Two-sided bounds for a Dirac particle in the Tietz potential

In the continuum in three dimensions (ħ = c = 1, unit mass), the radial Dirac equations are G′ + κG/r = (1 + E − V)F and F′ − κF/r = (1 − E + V)G, with V = −0.3/(r(1 + 0.02r)²). The less singular solution is taken at r = 0. Bound the lowest level above −1 for κ = −1 (1s1/2), κ = −2 (2p3/2) and κ = 1 (2p1/2). Errors are relative to the binding energy 1 − E.

Bounds are rounded outwards (lower ones down, upper ones up). Errors come from the printed numbers.

Eliminating F shows that Q = ∫[(G′ + κG/r)²/(1 + E − V) + (1 − E + V)G²] dr vanishes on an eigenfunction. Its denominator is positive for E > −1, as V ≤ 0. Completing the square with any guess y(r) for −F/G gives Q ≥ ∫(1 + y²)(L − E)G² dr, where L = V + (1 − y² + y′ − 2κy/r)/(1 + y²). So E ≥ inf L. Since Q falls as E rises, any G with Q < 0 at a trial energy under 1 puts a level below it (Talman's minimax). Averages are taken in G². From a simple start, and with coefficients from convex optimization, each step adds the term that does best and can be rounded and proved in interval arithmetic, with near ties going to the shorter formula. A few of the others, picked by rank, are compared with it, using unrounded and uncertified optima. The tables give L at a few radii, the lower bound's error, and the time to round and prove it. Errors are measured from the middle of a validated node count's interval.

Take κ = −1 (1s1/2). As V ≥ −0.3/r, E ≥ √(1 − 0.3²) ≥ 0.9539 (30%).
1. With y = 0.154, L = V + (0.976284 + 0.308/r)/1.023716 ≥ 0.9536, tightest at r = ∞.
2. Adding r/(20 + r) removes 97% of the error. That gain would be 99% as large with e^(−0.05r) and 25% with r/√(0.25 + r²). With y = 0.155 − 0.02r/(20 + r), y′ + 2y/r = 0.31/r − 0.04(30 + r)/(20 + r)² and L ≥ 0.96415, tightest at r ≈ 3.3.
3. Adding e^(−0.1r) removes 97% of the error. That gain would be 99% as large with r e^(−0.05r) and 43% with 1/(2 + r). With y = 0.168 − 0.04045r/(20 + r) − 0.01439e^(−0.1r), y′ + 2y/r = 0.336/r − 0.0809(30 + r)/(20 + r)² + 0.001439(r − 20)e^(−0.1r)/r and L ≥ 0.9644273, tightest at r ≈ 2.0 and 7.7.
4. Adding r e^(−0.2r) removes 99% of the error. That gain would be 93% as large with 1/(10 + r) and 56% with r/(2 + r). With y = 0.16023 − 0.02576r/(20 + r) − 0.006694e^(−0.1r) + 0.00008924r e^(−0.2r), y′ + 2y/r = 0.32046/r − 0.05152(30 + r)/(20 + r)² + 0.0006694(r − 20)e^(−0.1r)/r + 0.000017848(15 − r)e^(−0.2r) and L ≥ 0.96443515, tightest at r ≈ 2.6 and 9.0.
A node count gives 0.964435259 < E < 0.964435261.
step | L(0.7) | L(2.1) | L(4.4) | L(7.8) | L(10) | error | time
1 | 0.9667 | 0.9654 | 0.9644 | 0.9635 | 0.9629 | 30% | 20 ms
2 | 0.96641 | 0.96429 | 0.96421 | 0.96452 | 0.96470 | 0.80% | 0.1 s
3 | 0.9644911 | 0.9644276 | 0.9644327 | 0.9644273 | 0.9644348 | 0.022% | 0.2 s
4 | 0.96443528 | 0.96443516 | 0.96443521 | 0.96443519 | 0.96443520 | 0.00031% | 0.4 s
G = r e^(−0.31r) has ⟨V⟩ ≈ −0.08249151 and ⟨0.31²/(1.964527 − V)⟩ ≈ 0.04701836, whose sum is below −0.035473, so E ≤ 0.964527 (0.26%). G = r^0.95 e^(−0.294r) has ⟨V⟩ ≈ −0.082356568 and ⟨(0.05/r + 0.294)²/(1.9644366 − V)⟩ ≈ 0.046793118, whose sum is below −0.0355634, so E ≤ 0.9644366 (0.0038%). The Schrödinger equation gives about 0.96545, rest mass included, which these bounds exclude even without the node count.

Take κ = −2 (2p3/2). As V ≥ −0.3/r, E ≥ √(1 − (0.3/2)²) ≥ 0.98868 (228%).
1. With y = 0.076, L = V + (0.994224 + 0.304/r)/1.005776 ≥ 0.98851, tightest at r = ∞.
2. Adding 1/(50 + r) removes 99.8% of the error. That gain would be 99% as large with e^(−0.02r). With y = 0.0347 + 2.037/(50 + r), y′ + 4y/r = 0.1388/r + 2.037(200 + 3r)/(r(50 + r)²) and L ≥ 0.996532, tightest at r ≈ 18.
3. Adding e^(−0.02r) removes 95% of the error. That gain would be 99.6% as large with r e^(−0.05r). With y = 0.0332 + 2.656/(50 + r) − 0.010868e^(−0.02r), y′ + 4y/r = 0.1328/r + 2.656(200 + 3r)/(r(50 + r)²) + 0.00021736(r − 200)e^(−0.02r)/r and L ≥ 0.99654918, tightest at r ≈ 8.7 and 25.
A node count gives 0.996550011 < E < 0.996550012.
step | L(5) | L(11) | L(18) | L(29) | L(50) | error | time
1 | 0.99938 | 0.99767 | 0.99630 | 0.99479 | 0.99306 | 233% | 20 ms
2 | 0.996599 | 0.996548 | 0.996533 | 0.996553 | 0.996642 | 0.52% | 0.1 s
3 | 0.99655119 | 0.99654935 | 0.99654949 | 0.99654940 | 0.9965626 | 0.024% | 0.2 s
G = r² e^(−0.13r) has ⟨V⟩ ≈ −0.01183889 and ⟨0.13²/(1.996576 − V)⟩ ≈ 0.00841481, whose sum is below −0.003424, so E ≤ 0.996576 (0.75%). G = r^1.84 e^(−0.119r) has ⟨V⟩ ≈ −0.011789591 and ⟨(0.16/r + 0.119)²/(1.9965566 − V)⟩ ≈ 0.008346127, whose sum is below −0.0034434, so E ≤ 0.9965566 (0.19%).

Take κ = 1 (2p1/2).
1. With y = −0.68 + 0.69r/√(25 + r²), y′ − 2y/r = 1.36/r − 0.69(25 + 2r²)/(25 + r²)^(3/2) and L ≥ 0.99456, tightest at r ≈ 2.9 and 15.
2. Adding r e^(−0.5r) removes 75% of the error. That gain would be 97% as large with r/(1 + r²). With y = −1 + 1.021r/√(25 + r²) + 0.185r e^(−0.5r), y′ − 2y/r = 2/r − 1.021(25 + 2r²)/(25 + r²)^(3/2) − 0.0925(2 + r)e^(−0.5r) and L ≥ 0.99592, tightest at r ≈ 7.7 and 20.
3. Adding r/(1 + r²) removes 53% of the error. That gain would be 77% as large with r/(1 + r). With y = −0.36 + 0.4038r/√(25 + r²) + 0.064r e^(−0.5r) − 0.805r/(1 + r²), y′ − 2y/r = 0.72/r − 0.4038(25 + 2r²)/(25 + r²)^(3/2) − 0.032(2 + r)e^(−0.5r) + 0.805(1 + 3r²)/(1 + r²)² and L ≥ 0.99616, tightest at r ≈ 8.2, 19 and ∞.
A node count gives 0.99637551 < E < 0.99637552.
step | L(4) | L(10) | L(18) | L(28) | L(50) | error | time
1 | 0.99806 | 0.99611 | 0.99486 | 0.99640 | 0.99829 | 50% | 0.1 s
2 | 0.99735 | 0.99617 | 0.99598 | 0.99629 | 0.99756 | 13% | 0.2 s
3 | 0.99651 | 0.99621 | 0.99617 | 0.99627 | 0.99655 | 5.9% | 0.4 s
G = r² e^(−0.13r) has ⟨V⟩ ≈ −0.01183889 and ⟨(3/r − 0.13)²/(1.99643 − V)⟩ ≈ 0.00826862, whose sum is below −0.00357, so E ≤ 0.99643 (1.5%). G = r^1.76 e^(−0.119r) has ⟨V⟩ ≈ −0.012569302 and ⟨(2.76/r − 0.119)²/(1.9963796 − V)⟩ ≈ 0.008948834, whose sum is below −0.0036204, so E ≤ 0.9963796 (0.11%).

Without the node counts, the best bounds above put E(−2) − E(−1) between 0.0321125 and 0.0321215, and E(1) − E(−2) between −0.00040 and −0.00016, which fixes the sign of this spin–orbit splitting.